Quantum energy of scalar vibrations on a three-dimensional net with coordination 3 and 5 at T = 1/4

The infinite net has sites A, B, C and D in each cell (r₁,r₂,r₃). The bonds are A–B, A–B(1,0,0), A–C, A–D(0,1,0), A–D(0,0,−1), B–D, C–D, C–D(1,0,0) and their translates, where a bare letter means cell 0. Each site has one displacement u, with mass 1. Bonds have energy ½κ(u − u′)², with κ = 1 on every bond. With ħ and Boltzmann's constant 1, bound W, the excess of the quantum over the classical mean energy per mode.

Bounds are rounded outwards (lower ones down, upper ones up), and the gaps between them come from the printed numbers.

W is the mean of g = T(y coth y − 1), y = 2√x, over the eigenvalues x = ω² of D, the matrix of force constants. As a sum of 2Tx/(x + ν²) over Matsubara frequencies ν, g(x) has derivatives of alternating sign. The absolute entries of D map the site weights (2, 1, 1, 2) to (17, 9, 9, 17), at most 9 times as much, so x ≤ 9.

Summing the squares in a row of Dᵏ gives the diagonal of D²ᵏ.
At A and D, D²: 5² + 5×1² = 30; D⁴: 30² + 2×10² + 3×8² + 2×2² + 10×1² = 1310; D⁶: 194² + 2×84² + 58² + 2×57² + 2×26² + 2×15² + 8×13² + 2×3² + 12×2² + 10×1² = 64840.
At B and C, D²: 3² + 3×1² = 12; D⁴: 12² + 3×8² + 2×2² + 8×1² = 352; D⁶: 60² + 58² + 2×57² + 2×22² + 6×13² + 2×11² + 2×3² + 2×2² + 22×1² = 15734; D⁸: 420² + 2×404² + 352² + 2×184² + 6×127² + 2×94² + 2×48² + 2×32² + 6×18² + 16×16² + 8×4² + 2×3² + 16×2² + 12×1² = 821812.

For k = 0, 1, …, the moments mₖ = ⟨xᵏ⟩ begin 1, 4, 21, 127, 831, 5699, 40287, 290889. The means of (9 − x)xᵏ begin 5, 15, 62, 312, 1780, 11004.

A Gauss, Radau or Lobatto rule replaces the spectrum by a few weighted nodes with the same moments up to order K, fixing none, one or both ends of x's range as nodes. The others are the roots of a polynomial that is orthogonal under the weight which vanishes at those ends. The rule integrates a Hermite interpolant of g, whose remainder has one sign, so rules with a node at 0 give lower bounds and the others upper bounds.
K = 1: Lobatto gives (5/9) g(0) + (4/9) g(9), so W ≥ 0.555.
   Gauss gives g(4), so W ≤ 0.751.
K = 2: Radau gives (5/21) g(0) + (16/21) g(21/4), so W ≥ 0.682.
   Radau gives (5/6) g(3) + (1/6) g(9) ≈ 0.5148 + 0.2083, so W ≤ 0.724.
K = 3: Lobatto gives (85/558) g(0) + 0.7457 g(62/15) + (67/657) g(9) ≈ 0 + 0.572 + 0.127, so W ≥ 0.699.
   Gauss, from the roots of 5x² − 43x + 67, gives 0.5665 g((43 − √509)/10) + 0.4335 g((43 + √509)/10) ≈ 0.266 + 0.447, so W ≤ 0.713.
K = 4: Radau, from the roots of 67x² − 657x + 1322, gives (101/1322) g(0) + 0.58909 g(2.8274) + 0.33451 g(6.9785) ≈ 0 + 0.3492 + 0.3582, so W ≥ 0.7074.
   Radau, from the roots of 85x² − 630x + 836, gives 0.46692 g(1.7315) + 0.48384 g(5.6803) + (101/2051) g(9) ≈ 0.1937 + 0.4557 + 0.0616, so W ≤ 0.7110.
K = 5: Lobatto, from the roots of 209x² − 1839x + 3254, gives 0.05610 g(0) + 0.5308 g(2.454) + 0.3843 g(6.345) + (235/8172) g(9) ≈ 0 + 0.2846 + 0.3880 + 0.0359, so W ≥ 0.7085.
   Gauss, from the roots of 101x³ − 1271x² + 4406x − 3760, gives 0.3027 g(1.275) + 0.44743 g(3.9912) + 0.24983 g(7.3184) ≈ 0.0990 + 0.3354 + 0.2755, so W ≤ 0.7099.
K = 6: Radau, from the roots of 235x³ − 3348x² + 14083x − 16458, gives 0.035788 g(0) + 0.4102855 g(1.945807) + 0.35270 g(4.7954) + 0.20123 g(7.5056) ≈ 0 + 0.18575 + 0.29812 + 0.22535, so W ≥ 0.70922.
   Radau, from the roots of 53x³ − 603x² + 1838x − 1344, gives 0.2349685 g(1.07383) + 0.4486164 g(3.4413) + 0.3011907 g(6.86222) + (19/1248) g(9) ≈ 0.066921 + 0.304453 + 0.319222 + 0.019031, so W ≤ 0.70963.

Gaps are relative to the last row's midpoint, W ≈ 0.709, and some odd K are skipped.
K | W ≥ | W ≤ | gap/W
6 | 0.70922 | 0.70963 | 0.058%
7 | 0.70935 | 0.70951 | 0.023%
8 | 0.709434 | 0.709482 | 0.0068%
10 | 0.7094599 | 0.7094657 | 0.00082%
12 | 0.70946222 | 0.70946294 | 0.00010%
These rules and 16 exact moments took 0.1 s. The Wigner–Kirkwood series begins 4/3 − 28/15 + 4064/945 − 17728/1575 ≈ −7.489, with growing terms. At K = 8, knowing only x ≤ 18 gives W ≤ 0.709494, and having no ceiling W ≤ 0.709507, which multiply the gap by 1.3 and 1.5.

The derivatives of √x and ln x alternate too, so the K = 12 rules put the zero-point energy per mode at 0.95346 ≤ ⟨ω⟩/2 ≤ 0.95425. For the classical free energy T⟨ln(ω/T)⟩ they give only the upper bound 0.4933, since the lower rule has a node at ω = 0.